A one-dimensional cluster ABCD with contact forces

The real line holds one particle A of mass 2, one particle B of mass 2, one particle C of mass 2 and one particle D of mass 3. H = Σpᵢ²/2mᵢ + Σgᵢⱼδ(xᵢ − xⱼ) over six pairs (ħ = 1), where g(AB) = 1, g(AC) = −1, g(AD) = −3, g(BC) = −2, g(BD) = −3 and g(CD) = 0. Is ABCD stable, and where is the bottom E of its spectrum?

Decimal bounds, including those on the margin of stability, are rounded outwards (lower ones down, upper ones up). Percentages come from the printed bounds.

A pair of reduced mass μ has the cusp exp(−κ|x|), with κ = −μg: κ(AB) = −1 × 1 = −1, κ(AC) = 1 × 1 = 1, κ(AD) = 3 × 6/5 = 18/5, κ(BC) = 2 × 1 = 2, κ(BD) = 3 × 6/5 = 18/5 and κ(CD) = 0 × 6/5 = 0. So AC is bound at −½ × 1 × 1 = −1/2, AD is bound at −½ × 18/5 × 3 = −27/5, BC is bound at −½ × 2 × 2 = −2 and BD is bound at −½ × 18/5 × 3 = −27/5.

Hall–Post: the internal kinetic energy is the sum of the pairs' relative ones with weights (mᵢ + mⱼ)/9, and each weight divides that pair's energy. Dropping the AB repulsion leaves E ≥ −(1/2)/(4/9) − (27/5)/(5/9) − 2/(4/9) − (27/5)/(5/9) = −5013/200 = −25.0650.

Barta: E is at least the least Hψ/ψ of any positive ψ. The product ψ of the six cusps cancels every δ, and decays in each gap at the rate a = Σκ of the pairs spanning it. With vᵢ = −∂ᵢ ln ψ/mᵢ, the twelve orderings up to reflection have
ordering | a | v | Hψ/ψ = −Σ½mv² | probability
ABCD | 18/5, 51/5, 36/5 | −9/5, −33/10, 3/2, 12/5 | −1251/50 | 0.0282
ABDC | 18/5, 51/5, 3 | −9/5, −33/10, 12/5, 3/2 | −1251/50 | 0.0677
ACBD | 18/5, 23/5, 36/5 | −9/5, −1/2, −13/10, 12/5 | −691/50 | 0.0626
ACDB | 18/5, 23/5, 23/5 | −9/5, −1/2, 0, 23/10 | −439/50 | 0.0980
ADBC | 18/5, 18/5, 3 | −9/5, 0, 3/10, 3/2 | −279/50 | 0.1919
ADCB | 18/5, 18/5, 23/5 | −9/5, 0, −1/2, 23/10 | −439/50 | 0.1252
BACD | 23/5, 51/5, 36/5 | −23/10, −14/5, 3/2, 12/5 | −1201/50 | 0.0221
BADC | 23/5, 51/5, 3 | −23/10, −14/5, 12/5, 3/2 | −1201/50 | 0.0530
BCAD | 23/5, 18/5, 36/5 | −23/10, 1/2, −9/5, 12/5 | −871/50 | 0.0626
BDAC | 23/5, 23/5, 3 | −23/10, 0, 4/5, 3/2 | −409/50 | 0.1176
CABD | 3, 23/5, 36/5 | −3/2, −4/5, −13/10, 12/5 | −661/50 | 0.0751
CBAD | 3, 18/5, 36/5 | −3/2, −3/10, −9/5, 12/5 | −711/50 | 0.0960
The least value, in ABCD and ABDC, proves E ≥ −1251/50 = −25.0200. The probabilities go as 1/Πa, and averaging with their unrounded values gives E ≤ −43098/3445 ≤ −12.5103.

The v need not be a gradient. Squaring ∂ᵢ + mᵢvᵢ proves E ≥ −max Σ½mv² whenever the separation speeds of two neighbours, before and after their exchange, add up to at least −2g: −2 for AB, 2 for AC, 6 for AD, 4 for BC, 6 for BD and 0 for CD. The optimum rounds to this, with v reversed and negated in mirror images.
ordering | v | Σ½mv²
ABCD | −1.2, −2.53, 1.18, 1.71 | 13.61945
ABDC | −1.23, −2.52, 1.71, 1.18 | 13.64185
ACBD | −1.93, −0.96, −0.67, 2.38 | 13.592
ACDB | −2.24, −0.54, −0.06, 2.89 | 13.6667
ADBC | −2.64, −0.52, 1.25, 2.16 | 13.6033
ADCB | −2.47, 0.1, −0.38, 2.71 | 13.6044
BACD | −1.58, −2.25, 1.18, 1.77 | 13.65065
BADC | −1.56, −2.27, 1.76, 1.17 | 13.6018
BCAD | −2.22, 0.18, −1.25, 2.18 | 13.6519
BDAC | −2.75, −0.42, 1.55, 1.85 | 13.6521
CABD | −1.69, −0.66, −1.26, 2.41 | 13.59145
CBAD | −1.76, −0.16, −1.56, 2.32 | 13.6304
In ADBC, for instance, AD has 2.12 + 3.88 = 6 with DABC, DB has 1.77 + 4.23 = 6 with ABDC and BC has 0.91 + 3.09 = 4 with ADCB. Hence E ≥ −13.6667.

For an upper bound, let the rate in a gap depend freely on the two groups that it separates: a = 4.2 for A–BCD, 4.9 for B–ACD, 3.4 for C–ABD, 7.1 for D–ABC, 9.2 for AB–CD, 5.4 for AC–BD and 4.7 for AD–BC.
ordering | probability, rounded to sum to 1 | v | Σ½mv² | contacts Σga
ABCD | 0.0383 | −2.1, −2.5, 1.05, 71/30 | 20.16 | 4.2 − 18.4 = −14.2
ABDC | 0.0801 | −2.1, −2.5, 29/15, 1.7 | 19.16 | 4.2 − 27.6 = −23.4
ACBD | 0.0653 | −2.1, −0.6, −0.85, 71/30 | 13.89 | −4.2 − 10.8 − 21.3 = −36.3
ACDB | 0.0947 | −2.1, −0.6, 1/6, 2.45 | 10.81 | −4.2 − 14.7 = −18.9
ADBC | 0.1567 | −2.1, −1/6, 0.65, 1.7 | 7.764 | −12.6 − 14.1 − 6.8 = −33.5
ADCB | 0.1088 | −2.1, −1/6, −0.1, 2.45 | 10.46 | −12.6 − 9.8 = −22.4
BACD | 0.0329 | −2.45, −2.15, 1.05, 71/30 | 20.13 | 4.9 − 9.2 = −4.3
BADC | 0.0686 | −2.45, −2.15, 29/15, 1.7 | 19.12 | 4.9 − 27.6 = −22.7
BCAD | 0.0643 | −2.45, 0.1, −1.2, 71/30 | 15.85 | −9.8 − 4.7 − 21.3 = −35.8
BDAC | 0.1169 | −2.45, −1/6, 1, 1.7 | 9.934 | −14.7 − 16.2 − 3.4 = −34.3
CABD | 0.0807 | −1.7, −1, −0.85, 71/30 | 13.01 | −3.4 + 5.4 − 21.3 = −19.3
CBAD | 0.0927 | −1.7, −0.65, −1.2, 71/30 | 13.15 | −6.8 + 4.7 − 21.3 = −23.4
The unrounded entries give E ≤ −12.9859, and sums of 3, 8 and 24 such functions give −13.0594, −13.1458 and −13.2075 (1.1 s).

Against E ≤ −13.2075, relative gaps are 90% for Hall–Post, 89% for Barta and 3.2% for the unrounded v, whose bound is −13.6248 (30 ms). Dropping the AB repulsion lowers that to −15.474. Uncertified, the optimum's multipliers (and the trial state) give probability 0.122 (0.147) to ADBC, 0.099 (0.115) to BDAC and 0.098 (0.100) to ADCB, the trial state's three likeliest orderings, while ⟨δ⟩ is 1.51 (1.77) for AB, 1.84 (1.92) for AC, 3.61 (3.54) for AD, 2.48 (2.44) for BC, 3.71 (3.61) for BD and 1.85 (1.98) for CD.

The same bound on the fragments gives thresholds of at least −9.7741 for C + ABD, at least −7.9356 for A + BCD, −37/5 for AD + BC, at least −6.0827 for B + ACD, −59/10 for AC + BD, at least −2.2365 for D + ABC and 0 for AB + CD. So ABCD is stable, by at least 3.4334, or about 26% of |E|.